The lowest energy per electron in the attractive Hubbard model on the diamond lattice

Spin-½ electrons move on an infinite three-dimensional lattice with sites A and B in each cell. Each cell's bonds, with the far end's cell offset in brackets, are A–B, B–A(1,0,0), B–A(0,1,0), B–A(0,0,1). Each site has four bonds.

  H = −Σ_bonds t T_ij + Σ_sites U d_i,

with T_ij = Σ_σ (c†_iσ c_jσ + h.c.), n_i = n_i↑ + n_i↓ and d_i = n_i↑ n_i↓. Here t = 1 and U = −2. What is the least x = x_c for which H + xN ≥ 0 at every electron number N? Then −x_c is the infimum of the energy per electron.

Bounds are rounded outwards (lower ones down, upper ones up), and Lanczos's values of Δ up; a tiny safety margin can shift even round values. Percentages come from the printed bounds.

A lower bound on x_c. A pair of energy Δ shows that x_c ≥ −Δ/2. At wave vector k the one-electron levels solve ε² − 4 − 2 cos k₁ − 2 cos k₂ − 2 cos k₃ − 2 cos(k₁ − k₃) − 2 cos(k₁ − k₂) − 2 cos(k₂ − k₃) = 0. Apply c†_A↑ c†_A↓ + c†_B↑ c†_B↓, summed over the cells R with phase exp(ik·R) at k = (0, 0, 0), to the empty lattice. Lanczos's recursion from this state has the diagonal elements −2, 0, 0, 0, 0 and squared couplings 16, 12, 20, 13.6. Two vectors give Δ = −1 − √(1 + 16) ≤ −5.1231, and further ones −5.9999, −6.6781 and −7.0338.
A larger basis has every configuration, up to translation, that H reaches in a few steps from a pair within one site. With 82 of them, the lowest Δ is about −6.678 at k = (0, 0, 0), −6.343 at (0, 0, π/2), −5.752 at (0, 0, π), −6.217 at (0, π/2, π/2), −4.951 at (0, π, π), −6.111 at (2π/3, 2π/3, 2π/3) and −4.923 at (π, π/2, −π/2). At k = (0, 0, 0) the proved bounds are:
steps | configurations | x_c is at least
1 | 10 | 2.5615
2 | 34 | 2.9999
3 | 82 | 3.3390
4 | 166 | 3.5210
6 | 478 | 3.7323
7 | 726 | 3.7929
One electron at k = (0, 0, 0) has energy at most −4.0000, so x_c ≥ 4, which is better.

An upper bound. Spread the terms of one cell of H + xN over equivalent places in a cluster operator h. The whole is then a positive sum of symmetric copies of h, so if the empty state is lowest in each, it is an exact ground state. The table has the least x for which this was proved, with each type of term's total shared equally and with the shares optimized. All sites are equivalent. Sites are named by position, so B100 is site B of cell (1,0,0).
row | sites | bonds | equal weights | optimized | excess over 4 | seconds
(a) | A000 B000 | 1 | 4.532 | 4.532 | 13% | <0.1
(b) | A000 B000 A001 | 2 | 4.658 | 4.373 | 9.3% | <0.1
(c) | A000 B000 A001 A010 | 3 | 4.990 | 4.289 | 7.2% | <0.1
(d) | A000 B000 A001 A010 A100 | 4 | 5.348 | 4.237 | 5.9% | <0.1
(e) | B000 A001 B001 A010 B010 A011 | 6 | 4.215 | 4.215 | 5.4% | 0.2
(f) | A000 B000 A001 B001 A010 A100 | 5 | 5.294 | 4.203 | 5.1% | 0.3
(g) | A001 B001 B010 A011 B100 A101 A110 | 7 | 4.414 | 4.185 | 4.6% | 0.9
(h) | A001 B001 A002 B010 A011 B011 A101 | 6 | 5.358 | 4.179 | 4.5% | 1
(i) | B000 A001 B001 A010 B010 B100 A101 A110 | 8 | 4.178 | 4.178 | 4.5% | 3
(j) | A011 B011 A012 A021 B101 B110 A111 B111 | 7 | 5.526 | 4.158 | 4.0% | 3

Row (a), with sites numbered from 1 as listed, has bonds 12. At x = 4.54, take
  h = −4 T_12 − 4(d_1 + d_2)/2 + 9.08(n_1 + n_2)/2.
With 1, 2, … electrons the lowest levels are all positive: about 0.54, 0.02, 7.62, 14.16. So x_c ≤ 4.54. The table's 4.532 has a separate certificate, not shown, with less rounded coefficients.

Row (b) has bonds 12 23. At x = 4.38, take
  h = −4(T_12 + T_23)/2 − 1.256(d_1 + d_3)/2 − 2.744 d_2 + 4.01(n_1 + n_3)/2 + 4.75 n_2.
The levels are all positive: about 0.23, 0.01, 1.81, 3.29, 8.98, 13.52. So x_c ≤ 4.38. The table's 4.373 has a separate certificate.

Row (d) has bonds 12 23 24 25. At x = 4.24, take
  h = −4(T_12 + T_23 + T_24 + T_25)/4 − 1.528(d_1 + d_3 + d_4 + d_5)/4 − 2.472 d_2 + 4.006(n_1 + n_3 + n_4 + n_5)/4 + 4.474 n_2.
The levels are all positive: about 0.09, 0.003, 0.92, 1.56, 2.48, 3.13, 4.06, 4.70, 9.53, 12.96. So x_c ≤ 4.24. The table's 4.237 has a separate certificate.

Row (f) has bonds 12 23 25 26 34. At x = 4.21, take
  h = −2.817(T_12 + T_25 + T_26)/3 − 1.076 T_23 − 0.107 T_34 − 1.229(d_1 + d_5 + d_6)/3 − 2.338 d_2 − 0.557 d_3 + 0.124 d_4 + 2.875(n_1 + n_5 + n_6)/3 + 4.287 n_2 + 1.231 n_3 + 0.027 n_4.
The levels are all positive: about 0.002, 0.005, 0.05, 0.20, 1.06, 1.66, 2.52, 3.13, 4.16, 4.84, 9.51, 12.84. So x_c ≤ 4.21. The table's 4.203 has a separate certificate.

Row (j) is best, and equal weights reach only 4.178. Result: 4 ≤ x_c ≤ 4.158. So no larger complex can lie more than 0.158 per electron below the best of the trial states. The upper bound comes from row (j), by a separate certificate that is not shown.